The spin of four strongly repelling electrons on a seven-site cluster with 12 bonds

The seven sites have one orbital each, and the 12 bonds are 1–2–3–4–5–6, 1–3, 1–4, 2–4, 2–5, 2–6, 3–7 and 4–6. The Hamiltonian is H = −t Σ hᵢⱼ + U Σ nᵢ↑nᵢ↓, where hᵢⱼ = Σσ (c†ᵢσ cⱼσ + h.c.) hops along a bond. Here t = 1, so energies are in units of t.

This finite Hubbard model holds four electrons, and E(S) is its lowest energy with total spin S. Which spin does the ground state have at large U, and from which U on can that be proved?

Each U that suffices for the proof is rounded up, as are bounds marked ≤. Ratios come from the printed numbers.

The one-electron levels are −3.86267, −1.24320, −0.16125, 1 (twice), 1.34097 and 1.92615. The fully polarized state fills the lowest four, for an energy of −4.2671 at any U. Let T be the hopping, P project on states with no doubly occupied site, and Q = 1 − P. At U = ∞ only PTP is left.

S | multiplets in P | in Q | lowest of T | lowest of PTP
0 | 70 | 126 | −10.2117 | −6.2998
1 | 105 | 105 | −9.1298 | −6.2483
2 | 35 | 0 | −4.2671 | −4.2671

The singlet wins at U = ∞, and since that state feels no repulsion, its energy E* ≈ −6.2998 is an upper bound at every U. For another spin, let γ be the height of PTP above E*, and κ the depth of T below E*, so that Q(H − E*)Q ≥ U − κ. With B = QTP, the Schur complement shows that this spin lies above E* once U > κ + ‖B(PTP − E*)⁻¹B†‖, and more crudely once U > κ + ‖B‖²/γ. For S = 1 the crude value is about 2.8300 + 18.01/0.0515. Keeping all of QHQ gives the exact U at which the spin passes E*. Each value is rounded up and verified (0.03 s in all), and covers every larger U. S = 2 has no states in Q, and stays above E*.

S | κ | γ | ‖B‖² | U that suffices: crude | with the resolvent | with all of QHQ
1 | 2.8300 | 0.0515 | 18.01 | 353 | 337 | 330

So the ground state is a singlet for every U ≥ 330. The crude test asks for 1.07 times that, and the resolvent for 1.02 times. The singlet's own energy is lower at finite U, and an upper bound found at one U holds for all smaller U. Using it in place of E* extends the proof a step at a time.

from U | E(0) ≤ | first other spin to reach it | proved down to U
330 | −6.3577 | 1 | 154
154 | −6.4225 | 1 | 94.7
94.7 | −6.4966 | 1 | 65.3
65.3 | −6.5807 | 1 | 47.7
47.7 | −6.6770 | 1 | 36
36 | −6.7879 | 1 | 27.7
27.7 | −6.9162 | 1 | 21.5
21.5 | −7.0660 | 1 | 16.7

Together these prove S = 0 for all U ≥ 16.7, where we stop. Uncertified values of E(S) − E*, for the spins that depend on U, are:

U | S = 0 | S = 1
10 | −1.381 | −1.122
20 | −0.814 | −0.656
50 | −0.361 | −0.267
100 | −0.187 | −0.114
200 | −0.095 | −0.033
500 | −0.038 | 0.017
1000 | −0.019 | 0.034

Other electron numbers N < 7 go the same way. Near ties at U = ∞ are left undecided.

N | E* | other S | κ | γ | ‖B‖² | U with the resolvent | with all of QHQ
2 | −6.1294 (S = 0) | 1 | −1.0235 | 1.0235 | 0.00 | 0 | 0
3 | −6.6059 (S = 1/2) | 3/2 | −1.3388 | 1.3388 | 0.00 | 0 | 0
5 | −5.1466 (S = 1/2) | 3/2 | 2.9832 | 0.4781 | 17.84 | 38.3 | 32.2
5 | the same | 5/2 | −1.8795 | 1.8795 | 0.00 | 0 | 0
6 | −2.717 (S = 0 or 1, within 0.01) | – | – | – | – | – | –